Three electrons on a ring with a sideways force

Three electrons (ħ = m = 1) move in the continuum on a ring of circumference 8, with −4 ≤ x ≤ 4, in the potential v(x) = −0.2 cos(πx/4). They have the softened Coulomb repulsion w(r) = 0.5/√(r² + 0.0625) along the chord r = (8/π)|sin(πΔx/8)|. E is the lowest doublet without flux. What does a flux Φ of half a quantum do?

Bounds, including those on w and one-electron levels, are rounded outwards (lower ones down, upper ones up). Gaps come from the printed numbers.

The lowest one-electron levels are:
Φ | orbital | free wavenumber | energy to first order in v | certified at least
0 | 1 | 0 | 0 + 0 | −0.057
0 | 2, 3 | ±(1/4)π | 0.308 + 0 ± 0 | 0.297, 0.353
0 | 4, 5 | ±(1/2)π | 1.234 + 0 ± 0 | 1.237, 1.238
½ | 1, 2 | ±(1/8)π | 0.077 + 0 ± 0.100 | −0.037, 0.158
½ | 3, 4 | ±(3/8)π | 0.694 + 0 ± 0 | 0.699, 0.704
Dropping w gives E ≥ −2 × 0.057 + 0.297 = 0.183, and w ≥ w(8/π) ≥ 0.195 for each of three pairs raises that to 0.768.

A preliminary trial state gives E ≤ 1.31. Bazley's inequality w ≥ P[P(w + c)⁻¹P]⁻¹P − c holds for any projection P and shift c > 0. If P keeps the orbital products with energy under the cutoff 1.31 + 3c, all others stay at or above 1.31, and a finite matrix gives the bound. Projected singly, the pairs in the orbitals (1,1,2), even or odd under exchange, would trade means for harmonic means:
pair | number | ⟨w⟩ | 1/⟨1/(w + 0.15)⟩ − 0.15
(1,1) even | 1 | 0.572 | 0.392
(1,2) odd | 1.5 | 0.471 − 0.206 ≈ 0.265 | 0.247
(1,2) even | 0.5 | 0.471 + 0.206 ≈ 0.677 | 0.475
First order is about 0.183 + 0.572 + 1.5 × 0.265 + 0.5 × 0.677 ≈ 1.491. The cutoff 1.76 keeps 18 doublets and gives 1.243. The best trial state's main configurations in the first eight orbitals have these uncertified weights.
orbitals | energy | in that matrix's lowest state | in the best trial state
(1,1,2) | −2 × 0.057 + 0.297 = 0.183 | 0.8698 | 0.7919
(1,2,3) | −0.057 + 0.297 + 0.353 = 0.593 | 0.0905 | 0.1369
(2,3,3) | 0.297 + 2 × 0.353 = 1.003 | 0.0189 | 0.0293
(1,2,5) | −0.057 + 0.297 + 1.238 = 1.478 | 0.0082 | 0.0141
(1,3,4) | −0.057 + 0.353 + 1.237 = 1.533 | 0.0064 | 0.0117
(1,1,4) | −2 × 0.057 + 1.237 = 1.123 | 0.0061 | 0.0077
(2,3,5) | 0.297 + 0.353 + 1.238 = 1.888 | left out | 0.0017
all others | – | 0.0001 | 0.0067

Rayleigh–Ritz gives upper bounds, and gaps are relative to w's effect, 1.12.
c | cutoff | states | lower | upper | gap | time
0.15 | 1.76 | 18 | 1.243 | 1.327 | 7.5% | 40 ms
0.7 | 3.41 | 50 | 1.280 | 1.311 | 2.8% | 50 ms
2 | 7.31 | 152 | 1.2965 | 1.3046 | 0.72% | 70 ms
5 | 16.31 | 530 | 1.3015 | 1.3029 | 0.13% | 0.24 s
10 | 31.31 | 1442 | 1.30239 | 1.30265 | 0.023% | 2.0 s
So 1.30239 ≤ E ≤ 1.30265. The trial state has ⟨Σw⟩ ≈ 0.973 and largest natural occupations 1.850, 0.984, 0.128, 0.020.

The same method encloses the other states.
state | bound without w | main orbitals and weight | lower | upper | minus E
lowest quartet at Φ = 0 | 0.593 | (1,2,3), over 99% | 1.405533 | 1.405548 | [0.102883, 0.103158]
lowest doublet at Φ = ½ | 0.084 | (1,1,2), 87% | 1.19427 | 1.19455 | [−0.10838, −0.10784]
lowest quartet at Φ = ½ | 0.820 | (1,2,3), 99% | 1.633672 | 1.633687 | [0.331022, 0.331297]
The flux lowers the ground state by between 0.10784 and 0.10838. The ground state is a doublet at both fluxes.

Other repulsions give:
w | ground state at Φ = 0 | at Φ = ½ | shift
0.05/√(r² + 0.0625) | doublet [0.31393, 0.31400] | doublet [0.20968, 0.20975] | [−0.10432, −0.10418]
0.125/√(r² + 0.0625) | doublet [0.49818, 0.49848] | doublet [0.39005, 0.39035] | [−0.10843, −0.10783]
0.25/√(r² + 0.0625) | doublet [0.78541, 0.78608] | doublet [0.67433, 0.67511] | [−0.11175, −0.11030]
0.75/√(r² + 0.0625) | doublet [1.7669, 1.7685] | doublet [1.6654, 1.6671] | [−0.1031, −0.0998]